Quantum bond vibrations in a C₂₆H₁₆ skeleton with six six-membered rings

In a Su–Schrieffer–Heeger model without Coulomb terms, 26 π electrons in all, each of spin ½, move on 26 carbon atoms, bonded along 1–2–3–4–5–6–1, 3–10–11–12–13–14–9–10, 4–7–8–9, 7–18–17–16–15–8, 16–22–21–20–19–17, 20–26–25–24–23–21. The one-electron matrix h has −t on each of the 31 bonds, and each t is the coordinate of its own untruncated oscillator, with the potential (t − 1)²/κ and the quantum ω. In units of an unstrained bond's hopping, κ = 0.8 and ω = 0.2. Enclose the ground energy E, counted from the free oscillators' zero-point energy.

Bounds are rounded outwards (lower ones down, upper ones up), and both terms of a bond's energy are rounded so as to lower it. The tables' gaps come from the printed numbers.

At t = 1, det(x + h) = (x¹³ − 5x¹² − 3x¹¹ + 46x¹⁰ − 25x⁹ − 156x⁸ + 132x⁷ + 255x⁶ − 226x⁵ − 218x⁴ + 160x³ + 96x² − 39x − 17)(x¹³ + 5x¹² − 3x¹¹ − 46x¹⁰ − 25x⁹ + 156x⁸ + 132x⁷ − 255x⁶ − 226x⁵ + 218x⁴ + 160x³ − 96x² − 39x + 17). The occupied Hückel levels are −2.569, −2.350, −1.981, −1.971, −1.567, −1.441, −1.312, −1.214, −1.137, −0.915, −0.746, −0.727, −0.356, which before rounding give −36.570. A Lewis structure that doubles 1–6, 2–3, 4–5, 7–18, 8–15, 9–14, 10–11, 12–13, 16–22, 17–19, 20–26, 21–23, 24–25, at t = 1.8, gives E ≤ −13·2.8 = −36.4.

At any geometry the electrons' energy is at least −tr|X|, with X = h − μ, and tr|X| ≤ tr(A + XA⁻¹X)/2 for every matrix A > 0. That is quadratic in the t's, so H lies above a set of softened harmonic oscillators. For μ = 0 and a diagonal A, each atom adds −A/2. A bond gains −ct², with c the mean of 1/A on its two atoms, and its ground energy is −c/(1 − κc) + (ω/2)(√(1 − κc) − 1).
A = 2.4, as in McClelland's bound, gives E ≥ −26·1.2 − 31(0.625 + 0.0184) = −51.1454. Better, take A = 2.2 on the 16 atoms with two bonds and 2.6 on the ten atoms with three bonds:
nine bonds of type 2–2: c = 5/11, 1 − κc = 7/11, energy −0.7143 − 0.0203
14 bonds of type 2–3: c = 60/143, 1 − κc = 95/143, energy −0.6316 − 0.0185
eight bonds of type 3–3: c = 5/13, 1 − κc = 9/13, energy −0.5556 − 0.0168
So E ≥ −(16·2.2 + 10·2.6)/2 − 9·0.7346 − 14·0.6501 − 8·0.5724 = −50.892.

From above, relaxing the bonds to t = 1 + κp, with p the bond order, moves the levels to −3.70, −3.42, −2.97, −2.92, −2.30, −2.16, −1.93, −1.81, −1.64, −1.42, −1.16, −1.12, −0.63, at an elastic cost of 8.907. From the unrounded levels, that determinant gives E ≤ −45.430, and mixing in states with one phonon and one electron–hole pair gives E ≤ −45.629 (60 ms). The unrounded levels' HOMO–LUMO gap goes from 0.711 to 1.267. The tables give upper minus lower bound relative to the upper bound's gain over Hückel, here 9.059. The choice A = |X|, with μ at the Fermi level, makes the inequality exact at one geometry. At the relaxed one its diagonal is 2.03, 1.99, 2.26, 2.26, 1.99, 2.03, 2.26, 2.26, 2.26, 2.26, 1.99, 2.03, 2.03, 1.99, 1.88, 2.32, 2.32, 1.88, 1.85, 2.31, 2.31, 1.85, 1.96, 2.02, 2.02, 1.96. The first two rows are worked above, and each later bound is a separate certificate with a full matrix A.
A | E ≥ | gap
a number | −51.1454 | 61%
by number of bonds | −50.892 | 58%
|X| with every t ≈ 1.47 | −46.545 | 10%
|X| at the relaxed geometry | −46.299 | 7.4%
optimized (0.1 s) | −46.278 | 7.2%

At the relaxed geometry the comparison potential touches the true one and is convex, so for classical nuclei that geometry is the global minimum (to 10⁻⁶ in energy). The optimized A leaves frequencies of 0.61 to 0.83 times ω. Against the determinant it loses 0.848, 2.3% of that in the potential's minimum and 97.7% in zero-point energy, while the phonon admixture gains 0.199. Uncertified:
bonds | Hückel p | relaxed t | mean t in the lower bound
1–2, 11–12 | 0.68 | 1.55 | 1.55
1–6, 12–13 | 0.64 | 1.51 | 1.50
2–3, 4–5, 9–14, 10–11 | 0.61 | 1.49 | 1.48
3–4, 9–10 | 0.56 | 1.47 | 1.46
3–10, 4–7, 8–9 | 0.42 | 1.29 | 1.30
5–6, 13–14 | 0.69 | 1.55 | 1.55
7–8 | 0.50 | 1.38 | 1.38
7–18, 8–15 | 0.67 | 1.58 | 1.55
15–16, 17–18 | 0.55 | 1.42 | 1.42
16–17 | 0.47 | 1.38 | 1.37
16–22, 17–19 | 0.60 | 1.49 | 1.48
19–20, 21–22 | 0.61 | 1.50 | 1.49
20–21 | 0.48 | 1.39 | 1.38
20–26, 21–23 | 0.53 | 1.39 | 1.40
23–24, 25–26 | 0.74 | 1.63 | 1.60
24–25 | 0.58 | 1.42 | 1.43

one change | range of relaxed t | E ≥, relaxed A | E ≥, optimized A | E ≤ | gap
ω = 0.03 | as above | −45.561 | −45.561 | −45.463 | 1.1%
ω = 0.3 | as above | −46.733 | −46.687 | −45.715 | 11%
ω = 0.5 | as above | −47.601 | −47.483 | −45.866 | 17%
ω = 1 | as above | −49.772 | −49.365 | −46.166 | 33%
κ = 0.1 | 1.04 to 1.07 | −37.810 | −37.809 | −37.708 | 8.9%
κ = 0.2 | 1.08 to 1.15 | −39.040 | −39.038 | −38.844 | 8.5%
κ = 0.3 | 1.12 to 1.23 | −40.263 | −40.258 | −39.977 | 8.2%
κ = 1.2 | 1.41 to 1.97 | −51.071 | −51.037 | −50.152 | 6.5%
κ = 1.5 | 1.48 to 2.24 | −54.635 | −54.591 | −53.550 | 6.1%